Bounds on ground-state correlations in the attractive Hubbard model on the tetragonal lattice of chains at n = 1

Spin-½ electrons move on an infinite three-dimensional lattice. The bond vectors, in the lattice basis, are of two types:
  α (chains): (1,0,0), with t = 1
  β (between chains): (0,1,0), (0,0,1), with t = 0.3
Each site has six bonds.

  H = −Σ_bonds t T_ij + Σ_sites (U/2) q_i²,

with T_ij = Σ_σ (c†_iσ c_jσ + h.c.) and q_i = n_i − 1. Here U = −1. There is n = 1 electron per site, and e is the ground-state energy per site. What can be proved about ⟨q(000)²⟩ and ⟨T(000,100)⟩ and about other local means, in any ground state averaged over the translations and point symmetries of H? Sites are named by position, so 100 is the site at (1,0,0).

Bounds and proved ranges are rounded outwards (lower ends down, upper ends up). Percentages and ratios come from the printed numbers.

Averaging also over spin rotations and the particle–hole symmetry changes none of the means bounded here. The state's expectation values (moments) have the given density, and obey four more kinds of constraint. Minimizing and maximizing a mean over all symmetric moments that do so is a semidefinite program, whose dual certifies the range.

Positivity: ⟨O†O⟩ ≥ 0 for every O on one bond, and for all linear combinations of the following. Operators are taken from windows: those of radius 0 and 1, counted in bonds, around the sites 000 001 100 101 200 201 300 301 hold 8 and 36 sites. The largest supplies c_i; b_i. That of radius 0 supplies S_i; {n_i, n_i²}; c_i c_i; c†_i c_j; c_i c_j; q_i c_j; S_i c_j; c†_i c_j c_j; S_i S_j; S_i c_l; q_i c_l. Here a pair i, j is a bond; l is two bonds from i; b_iσ = (2n_i,−σ − 1)c_iσ; S is the spin. Adjoints and all spin components are included. Positivity is also imposed for all O on the sites 000 001 100 101. These involve 828 moments and give e ≥ −1.6664.

Energy: a ground state lies below every trial state. Uncorrelated sites, filled at random so as to minimize just the on-site terms, have energy −0.5. A Hartree–Fock state with no appreciable local spins and about equal densities on all sites gives e ≤ −1.5802. Separate rods holding 2/3 of the bonds, in matrix-product states of bond dimension 50, give e ≤ −1.3383. So the moments' energy is held below −1.5802.

Stationarity: ⟨[H, O]⟩ = 0 for every number-conserving O. A search among O of low degree gave six independent equations with no new moments, raising the bound to −1.6661. Examples follow. We write P_ij = c†_i↑ c†_i↓ c_j↓ c_j↑ + h.c., X_ij = Σ_σ (c†_iσ c_jσ + h.c.)(n_i,−σ − ½), Y_ij = Σ_σ (c†_iσ c_jσ + h.c.)(n_i,−σ − n_j,−σ)², S_ij = ½ c†_i σ c_j + h.c. (σ being the Pauli matrices) and R_kij = c†_k↑ c†_k↓ (c_i↓ c_j↑ + c_j↓ c_i↑) + h.c.
O = Σ_σ (n_i,−σ − ½) c†_iσ c_jσ − h.c., with i = 200, j = 100, gives after merging equivalent terms
  −1 + 2⟨q(100)²⟩ − ⟨q(100) q(200)⟩ + 4⟨S(100)·S(200)⟩ + 2⟨P(100,200)⟩ − 0.5⟨Y(100,200)⟩ + 1.2⟨X(100,201)⟩ + ⟨X(000,200)⟩ − 0.6⟨q(200) T(100,201)⟩ + 2.4⟨S(200)·S(100,201)⟩ + 1.2⟨R(200,100,201)⟩ − 0.5⟨q(200) T(100,300)⟩ + 2⟨S(200)·S(100,300)⟩ + ⟨R(200,100,300)⟩ = 0.
Without stationarity, the moments found at the lowest and highest ⟨q(000)²⟩ make it −0.93 and 0.98.
O = Σ_σ (n_i,−σ − ½) c†_iσ c_jσ − h.c., with i = 020, j = 010, gives after merging equivalent terms
  −0.3 + 0.6⟨q(010)²⟩ − 0.3⟨q(010) q(020)⟩ + 1.2⟨S(010)·S(020)⟩ + 0.6⟨P(010,020)⟩ − 0.5⟨Y(010,020)⟩ + 0.6⟨X(010,021)⟩ + 2⟨X(010,120)⟩ + 0.3⟨X(000,020)⟩ − 0.3⟨q(020) T(010,021)⟩ + 1.2⟨S(020)·S(010,021)⟩ + 0.6⟨R(020,010,021)⟩ − ⟨q(020) T(010,120)⟩ + 4⟨S(020)·S(010,120)⟩ + 2⟨R(020,010,120)⟩ − 0.15⟨q(020) T(010,030)⟩ + 0.6⟨S(020)·S(010,030)⟩ + 0.3⟨R(020,010,030)⟩ = 0.
Without stationarity, the moments found at the lowest and highest ⟨q(000)²⟩ make it −0.15 and 0.19.

Stability: the state is a ground state of H − μN for some chemical potential μ, so ⟨O†[H − μN, O]⟩ ≥ 0. This is imposed for linear combinations of one-site operators from the window of radius 0. Particle–hole symmetry allows μ = 0, so they may add or remove particles. For Hermitian O it is the sum rule ⟨[O, [H, O]]⟩ ≥ 0:
  O = q(000) gives 1.2⟨T(000,001)⟩ + 2⟨T(000,100)⟩ ≥ 0.

The table has the proved ranges as constraints are added, and then as some are weakened again.
constraints | ⟨q(000)²⟩ | ⟨T(000,100)⟩ | seconds
single bonds and energy | 0.062 to 0.970 | 0.104 to 2.000 | <0.1
positivity and energy | 0.414 to 0.743 | 0.922 to 1.334 | 7
+ stationarity | 0.472 to 0.672 | 0.931 to 1.321 | 7
+ stability | 0.473 to 0.671 | 0.933 to 1.320 | 8
no energy ceiling | 0.449 to 0.747 | 0.746 to 1.320 | 10
no energy ceiling and no stability | 0.000 to 1.000 | −1.321 to 1.321 | 7
For ⟨q(000)²⟩, stationarity narrows the range by 39%. With no ceiling it is 1.5 times as wide, and there stability cuts 70% of the range. For ⟨T(000,100)⟩, stationarity narrows the range by 5.3%. With no ceiling it is 1.5 times as wide, and there stability cuts 78% of the range.

With all constraints, the proved ranges are these, beside uncertified values.
mean | bonds apart | proved range | best trial state
⟨q(000)²⟩ | 0 | 0.473 to 0.671 | 0.500
⟨T(000,100)⟩ | 1 | 0.933 to 1.320 | 1.211
⟨T(000,001)⟩ | 1 | −0.030 to 0.578 | 0.199
⟨S(000)·S(100)⟩ | 1 | −0.188 to −0.049 | −0.137
⟨S(000)·S(001)⟩ | 1 | −0.129 to 0.066 | −0.004
⟨S(000)·S(200)⟩ | 2 | −0.111 to 0.066 | 0.000
⟨S(000)·S(101)⟩ | 2 | −0.092 to 0.061 | 0.000
⟨q(000) q(100)⟩ | 1 | −0.444 to 0.026 | −0.183
⟨q(000) q(001)⟩ | 1 | −0.367 to 0.328 | −0.005
⟨q(000) q(200)⟩ | 2 | −0.291 to 0.317 | 0.000
⟨q(000) q(101)⟩ | 2 | −0.288 to 0.314 | 0.000
⟨P(000,001)⟩ | 1 | −0.277 to 0.306 | 0.005
⟨P(000,100)⟩ | 1 | −0.001 to 0.390 | 0.183

The sign of the spin correlation is antiferromagnetic for ⟨S(000)·S(100)⟩, and left open for ⟨S(000)·S(001)⟩, ⟨S(000)·S(200)⟩ and ⟨S(000)·S(101)⟩. The energy itself is known to 8.0% of the 1.0802 gained over the uncorrelated sites: −1.6661 ≤ e ≤ −1.5802.